8 repelling beads joined by 11 springs

Classical beads a to h move in a plane. Each of the springs ab, bc, bh, cd, ce, ch, de, df, ef, eh, fg has the energy r²/2, and each of the 28 pairs of beads adds 1/r, r being their distance. Springs can cross. Enclose the lowest energy E₀.

Bounds are rounded outwards (lower ones down, upper ones up), the best c down, and energies in other dimensions up. Gaps come from the printed bounds.

For any w > 0, 1/r ≥ m(w) − wr²/2 with m = (3/2)w^(1/3), and equality at w = 1/r³. Giving each pair a weight w leaves Σ m(w) plus a quadratic form in the positions, with the matrix Ω = L − L(w), where L is the springs' graph Laplacian and L(w) that of the weights. So Ω ⪰ 0 proves E₀ ≥ Σ m(w).

Equal weights. The degrees are 1, 3, 4, 3, 4, 3, 1, 3, and det(λ − L) = λ(λ − 1)(λ − 4)(λ − 5)(λ⁴ − 12λ³ + 47λ² − 66λ + 22). Its lowest nonzero root, 0.47566, must cover the eigenvalue 8w of L(w), so w = 0.05945 (rounded down) and E₀ ≥ 16.39.

Paths. There are 11, 9, 5, 2, 1 pairs at graph distances D = 1, 2, 3, 4, 5. Try w = c/D³. By Cauchy–Schwarz a pair's r² is at most D times the sum of r² along a shortest path, so it loads each spring there by c/D², shared equally among such paths. The loads, divided by c, are
bc ef: 1 + (5/2)/4 + (13/6)/9 + (4/3)/16 + (2/3)/25 = 1.9757
ab fg: 1 + 2/4 + 2/9 + 1/16 + 1/25 = 1.8247
cd eh: 1 + 2/4 + (11/6)/9 + (2/3)/16 + (1/3)/25 = 1.7587
bh df: 1 + (3/2)/4 + (5/6)/9 + (2/3)/16 + (1/3)/25 = 1.5226
ce: 1 + 1/4 + (4/3)/9 + (2/3)/16 + (1/3)/25 = 1.4531
ch de: 1 + (1/2)/4 = 1.125
Loads up to 1 keep Ω ⪰ 0, so c ≈ 0.5061. The unrounded c gives m ≈ 1.1954, 0.5977, 0.3985, 0.2989, 0.2391 and E₀ ≥ 21.35. Testing Ω directly allows c = 0.5688, for 22.20.

Free weights. E is convex in the Gram matrix of the beads, so its minimum in 7 dimensions is easy to find, and its unrounded distances give the best w, here rounded down.
pairs | D | r | w | m
ab fg | 1 | 1.229 | 0.538 | 1.2200
bc ef | 1 | 1.313 | 0.441 | 1.1417
bh df | 1 | 1.149 | 0.659 | 1.3053
cd eh | 1 | 1.257 | 0.503 | 1.1929
ce | 1 | 1.089 | 0.773 | 1.3766
ch de | 1 | 0.967 | 1.1 | 1.5484
ac eg | 2 | 2.510 | 0.0632 | 0.5975
ah dg | 2 | 2.310 | 0.0811 | 0.6493
bd fh | 2 | 2.570 | 0.0588 | 0.5833
be cf | 2 | 2.207 | 0.0929 | 0.6794
dh | 2 | 1.960 | 0.132 | 0.7637
ad gh | 3 | 3.755 | 0.0188 | 0.3989
ae cg | 3 | 3.435 | 0.0246 | 0.4363
bf | 3 | 3.465 | 0.024 | 0.4327
af bg | 4 | 4.691 | 0.00968 | 0.3197
ag | 5 | 5.918 | 0.00482 | 0.2534
Ω has the diagonal 0.26, 1.177, 1.002, 0.447, 1.002, 1.177, 0.26, 0.447, and exact elimination finds only the positive pivots 0.260, 0.355, 0.425, 0.07, 0.938, 0.132, 0.001. So E₀ ≥ 22.971. Weights of 14 digits (0.02 s) give 22.987585, and with the best of 150 descents in 2D,
22.987585 ≤ E₀ ≤ 22.987586.

Relative to the upper bound, the gap is 29% with equal weights, 7.1% with paths, 3.4% with the best c and under 0.0001% with free weights. The relaxed optimum spans 2 dimensions (numerically), with Σx² = 25.1, 0.961 along its principal axes. In 1D the best found is 23.856.